Three different atoms in a one-dimensional trap

Atoms A, B and C of masses 3, 4 and 1 move on a continuous line, each in a harmonic trap with ħ = ω = 1. Pairs repel by gδ(x − x′), with g(AB) = 2, g(AC) = 2 and g(BC) = 10. E is the second level of even parity of the internal motion, without the centre of mass's ½.

Bounds are rounded outwards (lower ones down, upper ones up). Gaps come from the printed numbers.

In mass-scaled coordinates this is a plane oscillator, where a pair of reduced mass μ makes a δ line of strength γ = g√μ: 2√(12/7) = 2.6186 for AB, 2√(3/4) = 1.7321 for AC and 10√(4/5) = 8.9443 for BC. Each ordering fills a wedge of angle φ, with cos²φ = (12/7) × (3/4)/3² = 1/7 (67.792°) for BAC, cos²φ = (12/7) × (4/5)/4² = 3/35 (72.976°) for ABC and cos²φ = (3/4) × (4/5)/1² = 3/5 (39.232°) for ACB. Free levels are 1, 3, 3, 3, 5, 5, 5, 5, …, and hard cores on all three pairs give 1 + 180°/67.792° in BAC, so 3 ≤ E ≤ 3.656.

In the free states with (2, 0), (1, 1) and (0, 2) quanta along and across AB, √π V = 2.6186 × [[1, 0, 0], [0, 0, 0], [0, 0, 1/2]] + 1.7321 × [[19/49, −0.1414, 9/49], [−0.1414, 18/49, 0.3888], [9/49, 0.3888, 73/98]] + 8.9443 × [[0.4253, 0.1470, 0.1176], [0.1470, 0.2351, −0.3450], [0.1176, −0.3450, 0.8396]] ≈ [[7.094, 1.070, 1.370], [1.070, 2.739, −2.412], [1.370, −2.412, 10.109]], with eigenvalues 1.644, 7.202 and 11.096, so first order estimates 3 + 1.644/√π = 3.928, beyond even the hard-core value.

Weinstein weakens each line by letting it act on only n Hermite modes. With G their free resolvent, each negative eigenvalue of 1/γ + G(ε) is a level lifted above ε. Take ε = 3.16 and the mode exp(−x²/2), which leaves 2.66 for the motion across. On one line G = Γ(−1.08)/2Γ(−0.58) = −1.6748. Between lines √π G = Σⱼ C(2j, j) 4⁻ʲ cos²ʲφ/(2j + 1 − ε):
AB and AC: −1/2.16 − (1/14)/0.16 + (3/392)/1.84 + (5/5488)/3.84 + 0.000114/5.84 + …, so the whole series gives G = −0.5106
AB and BC: −1/2.16 − (3/70)/0.16 + (27/9800)/1.84 + 0.000197/3.84 + 1.48×10⁻⁵/5.84 + …, so G = −0.4114
AC and BC: −1/2.16 − (3/10)/0.16 + (27/200)/1.84 + (27/400)/3.84 + (567/16000)/5.84 + …, so G = −1.2618.
On AB, AC and BC, 1/γ + G = [[0.3819 − 1.6748, −0.5106, −0.4114], [−0.5106, 0.5774 − 1.6748, −1.2618], [−0.4114, −1.2618, 0.1118 − 1.6748]], with eigenvalues −2.88, −1.05 and −0.032. Of four free levels under 3.16, one can stay, so E ≥ 3.16. At 3.21, [[−0.863, −0.445, −0.370], [−0.445, −0.667, −1.003], [−0.370, −1.003, −1.133]] lifts two of four, too few.

Rayleigh–Ritz with polynomials in each wedge's polar coordinates gives upper bounds. Gaps are relative to the shift from 3, about 0.361.
n | trial functions | lower | upper | gap | time
1 | hard cores | 3.16 | 3.66 | 139% | 0.13 s
2 | 19 | 3.359 | 3.381 | 6.1% | 0.15 s
4 | 61 | 3.360578 | 3.360677 | 0.027% | 0.18 s
8 | 127 | 3.3606419 | 3.3606478 | 0.0016% | 0.24 s
16 | 271 | 3.36064669 | 3.36064724 | 0.00015% | 0.49 s
So 3.36064669 ≤ E ≤ 3.36064724. Eight modes give 3.351 without AB (whose trial ⟨V⟩ is 0.006), 3.217 without AC (whose trial ⟨V⟩ is 0.101) and 3.215 without BC (whose trial ⟨V⟩ is 0.020).

The same methods enclose the other low levels of this symmetry.
level | free | bounds (lower at n = 8) | all cores hard
lowest | 1 | [2.8490, 2.8504] | 1 + 180°/72.976° ≈ 3.467 in ABC
third | 3 | [4.57953, 4.57981] | 3 + 180°/72.976° ≈ 5.467 in ABC
fourth | 3 | [4.7400, 4.7443] | 1 + 180°/39.232° ≈ 5.588 in ACB
fifth | 5 | [5.341111, 5.341135] | 3 + 180°/67.792° ≈ 5.655 in BAC
sixth | 5 | [5.504594, 5.504627] | 1 + 360°/72.976° ≈ 5.933 in ABC

Scaling all couplings:
g(AB), g(AC), g(BC) | lower at n = 16 | upper
0.2, 0.2, 1 | 3.0817316 | 3.0817317
1, 1, 5 | 3.2654550 | 3.2654555
4, 4, 20 | 3.4398653 | 3.4398684
20, 20, 100 | 3.583808 | 3.583820